Casimir bounds for a Heisenberg magnet in a field on an infinite sawtooth chain

Site i has spin sᵢ and spin vector Sᵢ (ħ = 1). H is the sum of h over all shifts of the site numbers by multiples of 2. Enclose the ground-state energy per cell, e₀, for
  (a) h = 2S₁·S₂ + 3S₁·S₃ + 2S₂·S₃ − 6(S₁ᶻ + S₂ᶻ), with all spins 3/2
  (b) h = 3S₁·S₂ + S₁·S₃ + S₂·S₃ − 12(S₁ᶻ + S₂ᶻ), with all spins 5/2

Bounds are rounded outwards (lower ones down, upper ones up). Percentages come from the rounded numbers as printed.

(a) Giving each term its own lowest eigenvalue, e₀ ≥ −177/4. Larger blocks can do better, and the addition of angular momenta solves some of them. Translates of a term count as the same term.

If the spins of two groups of sites add up to p ≥ q, the scalar product of their spin vectors is at least −q(p + 1). Two groups of sites whose spins add up to p and q have, at total spin S, a scalar product of at least [S(S+1) − p(p+1) − q(q+1)]/2. When a block's field μ equals one of its allowed values of S, S(S+1)/2 − μS is least there. Allowing single bonds to take shares of the field, write h as the sum of the left sides in
  3S₃·S₁ ≥ −3·(3/2)·(5/2) = −45/4
  2[S₃·S₂ − (S₂ + S₃)ᶻ] ≥ 2[(2 − 2·(15/4))/2 − 1] = −15/2
  2[S₁·S₂ − 2(S₁ + S₂)ᶻ] ≥ 2[(6 − 2·(15/4))/2 − 4] = −19/2
The shared terms add up: −2 − 2·2 = −6 for S₁ᶻ, S₂ᶻ. So e₀ ≥ −113/4 = −28.25.

Allowing stars (a site with some of its neighbours), write h as the sum of the left sides in
  (10/7)[S₃·S₁ − (S₁ + S₃)ᶻ] ≥ (10/7)[(2 − 2·(15/4))/2 − 1] = −75/14
  (1/14)[S₃·S₂ − 2(S₂ + S₃)ᶻ] ≥ (1/14)[(6 − 2·(15/4))/2 − 4] = −19/56
  (1/14)[S₁·S₂ − 2(S₁ + S₂)ᶻ] ≥ −19/56
  (8/7)[S₃·(S₂ + S₄) − (5/2)(S₂ + S₃ + S₄)ᶻ] ≥ (8/7)[(35/4 − 15/4 − 12)/2 − 25/4] = −78/7
  (11/14)S₃·(S₁ + S₂ + S₄ + S₅) ≥ −(11/14)·(3/2)·7 = −33/4
Here 10/7 + (11/14)·2 = 3 for S₁·S₃; −(10/7)·2 − (1/14)·2 − (1/14)·2 − (8/7)·(5/2) = −6 for S₁ᶻ; 1/14 + 8/7 + 11/14 = 2 for S₂·S₃, S₁·S₂; −(1/14)·2 − (1/14)·2 − (8/7)·5 = −6 for S₂ᶻ. So e₀ ≥ −178/7 ≥ −25.4286.

Over all pairs of a group with total spin S, Σ Sᵢ·Sⱼ = [S(S+1) − Σ sᵢ(sᵢ+1)]/2. Allowing fully connected groups, write h as the sum of the left sides in
  3(−S₂ᶻ) ≥ −9/2
  (1/2)S₃·(S₁ + S₅) ≥ −(1/2)·(3/2)·4 = −3
  2[S₁·S₂ + S₁·S₃ + S₂·S₃ − (3/2)(S₁ + S₂ + S₃)ᶻ] ≥ 2[(15/4 − 3·(15/4))/2 − 9/4] = −12
Here −3 − 2·(3/2) = −6 for S₂ᶻ; (1/2)·2 + 2 = 3 for S₁·S₃; −2·3 = −6 for S₁ᶻ. So e₀ ≥ −39/2 = −19.5.

For an upper bound, take the state, repeated every four sites, with
  S₂ + S₄ + S₅ (spin 9/2) and S₃ coupled to spin 3 up, with scalar product −33/4 and ⟨S₂ᶻ⟩ = ⟨S₄ᶻ⟩ = ⟨S₅ᶻ⟩ = 11/8, ⟨S₃ᶻ⟩ = −9/8
In a group of sites at its largest spin p, Sᵢ acts as sᵢ/p times the group's spin, and an inner bond gives sᵢsⱼ. The moments follow from a rule: if spins p and q are coupled to total spin S with Sᶻ = S, the first has the mean z component [S(S+1) + p(p+1) − q(q+1)]/(2S + 2). A bond between separate factors of the state gives ⟨Sᵢᶻ⟩⟨Sⱼᶻ⟩. Two cells give e₀ ≤ [2·(11/8)·(11/8) + 3·(11/8)·(−9/8) + 2·(−11/4) + 2·(−11/4) + 3·(−11/4) + 2·(9/4) − 6·3]/2 = −2151/128 ≤ −16.8046.

Hence −19.5 ≤ e₀ ≤ −16.8046, a gap of 16% of the trial energy's depth below the spectrum's mean (at 0). A ring of 6 sites, which the trial state does not fit, gives −15.603 (uncertified).

(b) Term by term, e₀ ≥ −415/4.

Allowing single bonds to take shares of the field, write h as the sum of the left sides in
  S₃·S₁ ≥ −(5/2)·(7/2) = −35/4
  S₃·S₂ − 3(S₂ + S₃)ᶻ ≥ (12 − 2·(35/4))/2 − 9 = −47/4
  3[S₁·S₂ − 3(S₁ + S₂)ᶻ] ≥ 3[(12 − 2·(35/4))/2 − 9] = −141/4
Here −1·3 − 3·3 = −12 for S₁ᶻ, S₂ᶻ. So e₀ ≥ −223/4 = −55.75.

Allowing stars, write h as the sum of the left sides in
  S₃·S₂ − 3(S₂ + S₃)ᶻ ≥ −47/4
  3[S₁·S₂ − 3(S₁ + S₂)ᶻ] ≥ −141/4
  (1/2)S₃·(S₁ + S₅) ≥ −(1/2)·(5/2)·6 = −15/2
Here −1·3 − 3·3 = −12 for S₁ᶻ, S₂ᶻ; (1/2)·2 = 1 for S₁·S₃. So e₀ ≥ −109/2 = −54.5.

Allowing fully connected groups, write h as the sum of the left sides in
  3(−S₂ᶻ) ≥ −15/2
  2[S₁·S₂ − 3(S₁ + S₂)ᶻ] ≥ 2[(12 − 2·(35/4))/2 − 9] = −47/2
  (1/2)[S₁·S₂ + S₁·S₃ + S₂·S₃ − (5/2)(S₁ + S₂ + S₃)ᶻ] ≥ (1/2)[(35/4 − 3·(35/4))/2 − 25/4] = −15/2
  (1/2)[S₁·S₂ + S₁·S₃ + S₂·S₃ − (7/2)(S₁ + S₂ + S₃)ᶻ] ≥ (1/2)[(63/4 − 3·(35/4))/2 − 49/4] = −35/4
Here −3 − 2·3 − (1/2)·(5/2) − (1/2)·(7/2) = −12 for S₂ᶻ; 2 + 1/2 + 1/2 = 3 for S₁·S₂; −2·3 − (1/2)·5 − (1/2)·7 = −12 for S₁ᶻ; 1/2 + 1/2 = 1 for S₁·S₃, S₂·S₃. So e₀ ≥ −189/4 = −47.25.

For an upper bound, take the state, repeated every two sites, with
  S₂ and S₁ coupled to spin 3 up, with scalar product −11/4 and ⟨S₁ᶻ⟩ = ⟨S₂ᶻ⟩ = 3/2
This gives ⟨h⟩ = 3·(−11/4) + (3/2)·(3/2) + (3/2)·(3/2) − 12·3 = −159/4 = −39.75.

Hence −47.25 ≤ e₀ ≤ −39.75, a gap of 19% of the trial energy's depth below the spectrum's mean (at 0).